Adsorbed layer on the triangular lattice, with a hard core, V₃, V₄, V₅ and V₆

The infinite triangular lattice consists of the integer points (x, y), with metric R² = x² + xy + y². Each site has an occupation n = 0 or 1, and H = Σ V nᵢnⱼ, counting each pair once, with couplings labelled by symmetry class. No two particles may form a pair of class 1 or 2. The particles model adatoms on the fcc hollow sites of a (111) face, ignoring any lower symmetry of the substrate.

class | R² | example | pairs per site
1 | 1 | (0,0) to (1,0) | 3
2 | 3 | (0,0) to (1,1) | 3
3 | 4 | (0,0) to (2,0) | 3
4 | 7 | (0,0) to (2,1) | 6
5 | 9 | (0,0) to (3,0) | 3
6 | 12 | (0,0) to (2,2) | 3

Bound the least energy per site E₀ at each coverage θ from 0 to close packing, for (V₃, V₄, V₅, V₆) = (5, 5, −4, 4), (12, 1, 1, −4), (8, 3, −2, −1) and (3, 1, 1, 2).

With spatial averages θ = ⟨n⟩ and P = ⟨nᵢnⱼ⟩, the energy per site is E = 3V₃P₃ + 6V₄P₄ + 3V₅P₅ + 3V₆P₆. An inequality that holds in every state of a small cluster can be averaged over all the cluster's symmetry images. That makes it a linear constraint on these moments in any configuration, periodic or not. Below, a, b, c, … are the values on a cluster's sites, in order, and brackets give the classes of their pairs. Coexisting domains of two structures attain the chord between their points (θ, E). Kanamori's method proves a chord to be E₀ by writing E minus the chord as a sum of nonnegative terms.

For (5, 5, −4, 4), E = 15P₃ + 30P₄ − 12P₅ + 12P₆. A search of periodic cells suggests these structures, with moments (θ, P₃, P₄, P₅, P₆):
I: the empty lattice; (0, 0, 0, 0, 0); E = 0
II: particles only at (0,0), with periods (3,0), (0,3) (9-site 3×3 cell); (1/9, 0, 0, 1/9, 0); E = −4/3
III: particles only where 5x − 3y ≡ 0, 1, 10, 16, 25, 31 mod 40 (40-site cell); (3/20, 1/20, 1/80, 3/40, 0); E = 9/40
IV: particles only where 2x − y ≡ 0 mod 6 (6-site cell); (1/6, 1/18, 1/36, 1/18, 0); E = 1
V: particles only where 4x − y ≡ 0, 2 mod 10 (10-site cell); (1/5, 2/15, 1/60, 1/30, 1/15); E = 29/10
VI: particles only at (0,0), with periods (2,0), (0,2) (4-site 2×2 cell); (1/4, 1/4, 0, 0, 1/4); E = 27/4

On the 4-site cluster a (2,−2), b (0,0), c (3,0), d (0,2) [ab, bd in class 3; ac, cd in 4; bc in 5; ad in 6], the integer N = a−b+c+d has ⟨N⟩ = 2θ and ⟨N²⟩ = 4θ − 4P₃ + 4P₄ − 2P₅ + 2P₆, so N(N−1) ≥ 0 gives L₁ = θ − 2P₃ + 2P₄ − P₅ + P₆ ≥ 0.
Chord I–II is exact, as E + 12θ = 12L₁ + 39P₃ + 6P₄ ≥ 0.
On the 5-site cluster a (1,−1), b (0,0), c (1,0), d (3,0), e (0,1) [ab, ac, ae, bc, be, ce excluded; cd in 3; ad, de in 4; bd in 5], N = a+b+c−d+e has ⟨N⟩ = 3θ and ⟨N²⟩ = 5θ − 2P₃ − 4P₄ − 2P₅, so N(N−1) ≥ 0 gives L₂ = θ − P₃ − 2P₄ − P₅ ≥ 0.
On a (2,−2), b (1,−1), c (2,−1), d (−1,0), e (0,0), f (1,0), g (2,0), k (3,0), l (0,1), m (1,1), o (0,2), add these lines, whose means follow the arrows:
  −(d + e + g + k) − 2(a + b + c + f + l + m + o) → −18θ
  2(bm + cl) + ae + ag + df + eo + fk + go → 10P₃
  2(al + am + bo + co) + ad + ak + bk + cd + dm + do + kl + ko → 16P₄
  2ao → 2P₆
Over 58 allowed states the least sum is −2, so L₃ = 1 − 9θ + 5P₃ + 8P₄ + P₆ ≥ 0.
Chord II–III is exact, as E − ((561/14)θ − 81/14) = (27/14)L₁ + (141/14)L₂ + (81/14)L₃ + (30/7)P₆ ≥ 0.
On the centred triangle a (2,−2), b (−2,0), c (0,0), d (0,2) [ac, bc, cd in 3; ab, ad, bd in 6], N = a+b−c+d has ⟨N⟩ = 2θ and ⟨N²⟩ = 4θ − 6P₃ + 6P₆, so N(N−1) ≥ 0 gives L₄ = θ − 3P₃ + 3P₆ ≥ 0.
On a (2,−1), b (0,0), c (1,0), d (2,0), e (3,0), f (0,1), g (1,1), k (2,1), l (0,2), m (1,2), o (2,2), add:
  −(c + d + f + g + k + l + m) → −7θ
  cm + dl + fk → 3P₃
  al + bm + el + fo → 4P₄
  −(ao + be) → −2P₅
Over 45 allowed states the least sum is −1, so L₅ = 1 − 7θ + 3P₃ + 4P₄ − 2P₅ ≥ 0.
Chord III–IV is exact, as E − ((93/2)θ − 27/4) = (3/4)L₃ + (9/4)L₄ + 6L₅ + (9/2)P₆ ≥ 0.
On a (0,−1), b (1,−1), c (−1,0), d (0,0), e (1,0), f (2,0), g (−1,1), k (0,1), add:
  −(a + b + c + d + e + f + g + k) → −8θ
  ak + bg + ce + df → 4P₃
  af + fg → 2P₄
  cf → P₅
Over 16 allowed states the least sum is −1, so L₆ = 1 − 8θ + 4P₃ + 2P₄ + P₅ ≥ 0.
Chord IV–V is exact, as E − (57θ − 17/2) = (1/4)L₂ + 4L₄ + (27/4)L₅ + (7/4)L₆ ≥ 0.
Chord V–VI is exact, as E − (77θ − 25/2) = 12L₁ + (41/4)L₂ + (3/4)L₅ + (47/4)L₆ ≥ 0.
Also 1/4 − θ = L₂ + (1/4)L₆ + (3/2)P₄ + (3/4)P₅, so VI is close-packed.

So at chemical potential μ the ground state has θ = 1/9 for −12 < μ < 561/14, θ = 3/20 for 561/14 < μ < 93/2, θ = 1/6 for 93/2 < μ < 57 and θ = 1/5 for 57 < μ < 77. A linear program at fixed θ also bounds E₀, starting from the range that the one-site moment leaves each term alone (Fréchet's inequalities). The table gives its bound at the θ of II, III, IV, V and VI as larger clusters are admitted, and the worst gap there, relative to |E| = 27/4 of VI.

θ | 1/9 | 3/20 | 1/6 | 1/5 | 1/4 | gap
each term alone (Fréchet) | −4/3 | −9/5 | −2 | −12/5 | −3 | 144%
plus L on ≤ 4 sites | −4/3 | −9/5 | −2 | −12/5 | −3 | 144%
plus L on ≤ 5 sites | −4/3 | −9/5 | −2 | −12/5 | −3 | 144%
plus L on ≤ 8 sites | −4/3 | −23/20 | 1/6 | 14/5 | 27/4 | 20%
plus L on ≤ 11 sites | −4/3 | 9/40 | 1 | 29/10 | 27/4 | 0

For (12, 1, 1, −4), E = 36P₃ + 6P₄ + 3P₅ − 12P₆. The candidates are:
I: θ = 0, E = 0
VII: particles only at (0,0), with periods (2,2), (−2,4) (12-site 2√3×2√3 cell); (1/12, 0, 0, 0, 1/12); E = −1
VIII: particles only where 2x − y ≡ 0 mod 8 (8-site cell); (1/8, 0, 1/24, 0, 1/24); E = −1/4
IX: particles only at (0,0), (2,0), with periods (2,2), (−2,4) (12-site 2√3×2√3 cell); (1/6, 1/12, 0, 0, 1/6); E = 1
VI: θ = 1/4, E = 6

On a (0,0), b (1,0), c (2,0), d (3,0), e (0,1), f (2,1), g (−1,2), k (2,2), add:
  g + k → 2θ
  −(bk + cg + ek + fg) → −4P₄
  −gk → −P₅
  −(ak + dg) → −2P₆
Over 28 allowed states the least sum is 0, so L₇ = 2θ − 4P₄ − P₅ − 2P₆ ≥ 0.
Chord I–VII is exact, as E + 12θ = 6L₇ + 36P₃ + 30P₄ + 9P₅ ≥ 0.
On a (0,−1), b (1,−1), c (2,−1), d (−1,0), e (0,0), f (1,0), g (2,0), k (−1,1), l (0,1), m (1,1), o (−1,2), p (0,2), add:
  −(a + b + c + d + e + f + g + k + l + m + o + p) → −12θ
  ac + al + bk + bm + cl + df + do + eg + ep + fo + gp + km → 12P₃
  ag + am + ao + bo + bp + cd + ck + cp + dm + dp + gk + go → 12P₄
  ap + co + dg → 3P₅
Over 52 allowed states the least sum is −1, so L₈ = 1 − 12θ + 12P₃ + 12P₄ + 3P₅ ≥ 0.
Chord VII–VIII is exact, as E − (18θ − 5/2) = 6L₇ + (5/2)L₈ + 6P₃ + (3/2)P₅ ≥ 0.
On a (1,−1), b (2,−1), c (0,0), d (1,0), e (2,0), f (0,1), g (1,1), k (2,1), l (0,2), m (1,2), add:
  −(a + b + c + d + e + f + g + k + l + m) → −10θ
  ag + bf + bk + ce + cl + dm + el + fk → 8P₃
  ak + al + bl + bm + ck + cm → 6P₄
  am → P₅
Over 28 allowed states the least sum is −1, so L₉ = 1 − 10θ + 8P₃ + 6P₄ + P₅ ≥ 0.
Chord VIII–IX is exact, as E − (30θ − 4) = 6L₇ + L₈ + 3L₉ + 3P₅ ≥ 0.
Chord IX–VI is exact, as E − (60θ − 9) = 9L₆ + 6L₇ + 12P₄ ≥ 0.
So θ = 1/12 for −12 < μ < 18, θ = 1/8 for 18 < μ < 30 and θ = 1/6 for 30 < μ < 60.

For (8, 3, −2, −1), E = 24P₃ + 18P₄ − 6P₅ − 3P₆. The candidates are:
I: θ = 0, E = 0
II: θ = 1/9, E = −2/3
X: particles only where 4x − y ≡ 0, 2 mod 12 (12-site cell); (1/6, 1/18, 1/36, 1/18, 1/18); E = 4/3
VI: θ = 1/4, E = 21/4

On a (2,−1), b (0,0), c (1,0), d (2,0), e (3,0), f (0,1), g (2,1), k (−1,2), l (0,2), m (1,2), o (2,2), p (0,3), add:
  a + b + e + k + o + p → 6θ
  −(al + am + bg + bm + co + cp + dk + dp + ef + el + fo + gk) → −12P₄
  −(ak + ao + be + bp + ep + ko) → −6P₅
  −2(ap + bo + ek) → −6P₆
Over 78 allowed states the least sum is 0, so L₁₀ = θ − 2P₄ − P₅ − P₆ ≥ 0.
Chord I–II is exact, as E + 6θ = 6L₁₀ + 24P₃ + 30P₄ + 3P₆ ≥ 0.
On a (2,−1), b (0,0), c (1,0), d (2,0), e (−1,1), f (0,1), g (1,1), k (0,2), l (1,2), add:
  −(a + b + c + d + e + f + g + k + l) → −9θ
  af + bd + bk + cl + dk + eg → 6P₃
  ae + ak + al + bl + de + el → 6P₄
Over 24 allowed states the least sum is −1, so L₁₁ = 1 − 9θ + 6P₃ + 6P₄ ≥ 0.
Chord II–X is exact, as E − (36θ − 14/3) = 2L₅ + L₉ + 3L₁₀ + (5/3)L₁₁ ≥ 0.
On a (1,−1), b (2,−1), c (0,0), d (1,0), e (2,0), f (3,0), g (0,1), k (1,1), l (2,1), m (0,2), add:
  −(a + b + d + e + f + g + k + m) → −8θ
  ak + bg + df + em → 4P₃
  af + am + bm + fg + fm − cl → 4P₄
Over 31 allowed states the least sum is −1, so L₁₂ = 1 − 8θ + 4P₃ + 4P₄ ≥ 0.
Chord X–VI is exact, as E − (47θ − 13/2) = 2L₅ + L₆ + 3L₁₀ + (7/2)L₁₂ ≥ 0.
So θ = 1/9 for −6 < μ < 36 and θ = 1/6 for 36 < μ < 47.

For (3, 1, 1, 2), E = 9P₃ + 6P₄ + 3P₅ + 6P₆. The candidates are:
I: θ = 0, E = 0
XI: particles only where 3x − y ≡ 0 mod 13 (13-site √13×√13 cell); (1/13, 0, 0, 0, 0); E = 0
XII: particles only where 2x − y ≡ 0 mod 7 (7-site √7×√7 cell); (1/7, 0, 1/14, 0, 0); E = 3/7
IV: θ = 1/6, E = 5/6
V: θ = 1/5, E = 9/5
VI: θ = 1/4, E = 15/4

Chord I–XI is exact, as E = 9P₃ + 6P₄ + 3P₅ + 6P₆ ≥ 0.
On a (2,−1), b (0,0), c (1,0), d (2,0), e (3,0), f (0,1), g (1,1), k (2,1), l (−1,2), m (0,2), o (1,2), p (2,2), r (0,3), add:
  −(a + b + c + d + e + f + g + k + l + m + o + p + r) → −13θ
  af + ak + bd + bm + ce + cl + co + dm + dp + eo + fk + fr + kr + lo + mp → 15P₃
  am + ao + bk + bo + cp + cr + dl + dr + ef + em + fp + kl → 12P₄
  al + ap + be + br + er + lp → 6P₅
  ar + bp + el → 3P₆
Over 79 allowed states the least sum is −1, so L₁₃ = 1 − 13θ + 15P₃ + 12P₄ + 6P₅ + 3P₆ ≥ 0.
Chord XI–XII is exact, as E − ((13/2)θ − 1/2) = (1/2)L₁₃ + (3/2)P₃ + (9/2)P₆ ≥ 0.
On a (1,−1), b (2,−1), c (−1,0), d (0,0), e (1,0), f (2,0), g (0,1), k (1,1), l (1,2), add:
  −(a + b + c + d + e + f + g + k + l) → −9θ
  ak + bg + ce + df + el → 5P₃
  bc + bl + ck + dl → 4P₄
  al + cf → 2P₅
  cl → P₆
Over 24 allowed states the least sum is −1, so L₁₄ = 1 − 9θ + 5P₃ + 4P₄ + 2P₅ + P₆ ≥ 0.
Chord XII–IV is exact, as E − (17θ − 2) = L₆ + L₁₄ + 5P₆ ≥ 0.
Chord IV–V is exact, as E − (29θ − 4) = L₂ + 2L₄ + 4L₆ ≥ 0.
On (−2,0), (0,0), (0,2) [ab, bc in 3; ac in 6], (a−b+c)(a−b+c−1) ≥ 0 gives L₁₅ = θ − 2P₃ + P₆ ≥ 0.
Chord V–VI is exact, as E − (39θ − 6) = 3L₂ + 6L₆ + 6L₁₅ ≥ 0.
So θ = 1/13 for 0 < μ < 13/2, θ = 1/7 for 13/2 < μ < 17, θ = 1/6 for 17 < μ < 29 and θ = 1/5 for 29 < μ < 39.

The searches whose results were kept took 0.8 s, with candidate clusters and inequalities already listed.